Barta's bound for the XXZ model on a 14-site fragment of the body-centred cubic lattice

For 14 spins 1/2, H = Σ (SᵢˣSⱼˣ + SᵢʸSⱼʸ + 0.5 SᵢᶻSⱼᶻ) over 24 bonds: 1–3, 1–4, 2–4, 2–5, 3–6, 3–8, 4–6, 4–7, 4–8, 4–9, 5–7, 5–9, 6–10, 6–11, 7–11, 7–12, 8–10, 8–11, 9–11, 9–12, 10–13, 11–13, 11–14, 12–14. Bound the lowest energy E with total Sᶻ = 0, and the step from E to the lowest energy with Sᶻ = 1.

Bounds are rounded outwards (lower ones down, upper ones up) unless marked “about”, and the stars' minima are rounded down. Errors and the step's range come from the printed bounds.

Rotating the sublattice {3,4,5,10,11,12} by π about z (Marshall) makes every exchange element −1/2, so E ≥ min Hψ/ψ for any ψ > 0 on the 3432 configurations with 7 spins down. If a counts antiparallel bonds, ψ = 1 has Hψ/ψ = 3 − 0.75a. As a is at most 22 and averages 24×2×7×7/(14×13) = 168/13, −13.5 ≤ E ≤ −6.692.

Take ψ = tᵃ with t = 1.16. Exchanging an antiparallel bond's spins adds −½t^(the change in a) to the diagonal energy. The worst configuration at each a:
a | configurations | down spins of the worst | Hψ/ψ
22 | 8 | {1,3,4,5,10,11,12} | −2.5 − ½(5t⁻³ + t⁻⁴ + 6t⁻⁵ + 6t⁻⁶ + 4t⁻⁸) ≥ −7.648
20 | 8 | {3,4,5,6,10,11,12} | −2 − ½(2t⁻¹ + 4t⁻³ + 4t⁻⁴ + 4t⁻⁵ + 6t⁻⁶) ≥ −7.432
19 | 40 | {1,4,5,6,10,11,12} | −1.75 − ½(t³ + t + 2t⁻¹ + 2t⁻² + 2t⁻³ + 5t⁻⁴ + 4t⁻⁵ + 2t⁻⁶) ≥ −8.100
18 | 28 | {1,4,5,6,8,12,13} | −1.5 − ½(6 + 2t⁻¹ + 10t⁻³) ≥ −8.566
17 | 120 | {1,2,6,7,9,10,11} | −1.25 − ½(2t² + 2t + 1 + 4t⁻¹ + t⁻² + 3t⁻³ + 4t⁻⁴) ≥ −8.417
16 | 180 | {1,2,6,7,10,11,12} | −1 − ½(4t + 4 + 4t⁻¹ + 4t⁻²) ≥ −8.531
15 | 304 | {2,3,6,7,10,11,12} | −0.75 − ½(t⁴ + t² + 3t + 2 + 5t⁻¹ + 3t⁻²) ≥ −8.339
14 | 548 | {2,3,4,6,7,12,13} | −0.5 − ½(4t² + 6t + 2 + 2t⁻¹) ≥ −8.534
13 | 632 | {2,3,4,6,7,10,12} | −0.25 − ½(t⁶ + t⁴ + t² + 5t + 2 + 3t⁻¹) ≥ −8.240
12 | 720 | {1,2,4,6,7,10,12} | −½(4t⁴ + 8t) ≥ −8.262
11 | 504 | {3,4,6,7,8,9,11} | 0.25 − ½(3t⁴ + 2t³ + t² + 5t) ≥ −7.600
10 | 208 | {1,2,4,5,6,7,10} | 0.5 − ½(4t⁴ + 2t³ + 4t) ≥ −7.003
9 | 80 | {1,3,4,6,7,8,11} | 0.75 − ½(2t⁴ + 4t³ + 3t²) ≥ −6.201
8 | 44 | {1…7} | 1 − ½(4t⁴ + 4t³) ≥ −5.744
6 | 8 | {1,2,3,4,6,8,10} | 1.5 − ½(4t⁶ + 2t³) ≥ −4.934
So E ≥ −8.566. Raising t worsens the row a = 14, and lowering it a = 18. Numerically, those values of a hold 17% and 5.5% of the true state's weight.

For comparison, a star of d bonds with Sᶻ = m has its lowest level at −Δ/4 − ½√((d+1)²/4 + (Δ² − 1)m²) if |m| ≤ (d − 1)/2, where Δ = 0.5 is the zz coupling. Its polarized states, at Δd/4, lie higher. H is the sum of the stars of 3 and 6 bonds around {3,4,5,10,11,12}, with the minima −0.125 − 4/4 and −0.125 − ½√(3.5² − 0.75×0.5²), so E ≥ −4×1.125 − 2×1.862 = −8.224.

The eigenvector certifies −7.56995 ≤ E ≤ −7.56994. Barta's and Rayleigh's bounds, each optimized, with parameters counted after symmetry and errors relative to that upper end:
  tᵃ (1 parameter): −8.548 (13%) and −7.377 (2.5%)
  a factor per bond (4 parameters): −8.185 (8.1%) and −7.497 (0.96%)
  + pairs at distance 2 (13 parameters): −7.839 (3.6%) and −7.555 (0.20%)
  + all pairs (18 parameters): −7.777 (2.7%) and −7.5627 (0.096%)
Rayleigh's best t is about 1.188, and at its unrounded value Barta's bound is about −8.7.

With 6 spins down, such functions give [−7.647, −7.372]. So by them alone the step lies between −7.647 + 7.5627 = −0.0843 and −7.372 + 7.777 = 0.405, which doesn't even show its sign. That sector's eigenvector certifies [−7.38846, −7.38845], and the two eigenvectors narrow the difference to [0.18148, 0.1815].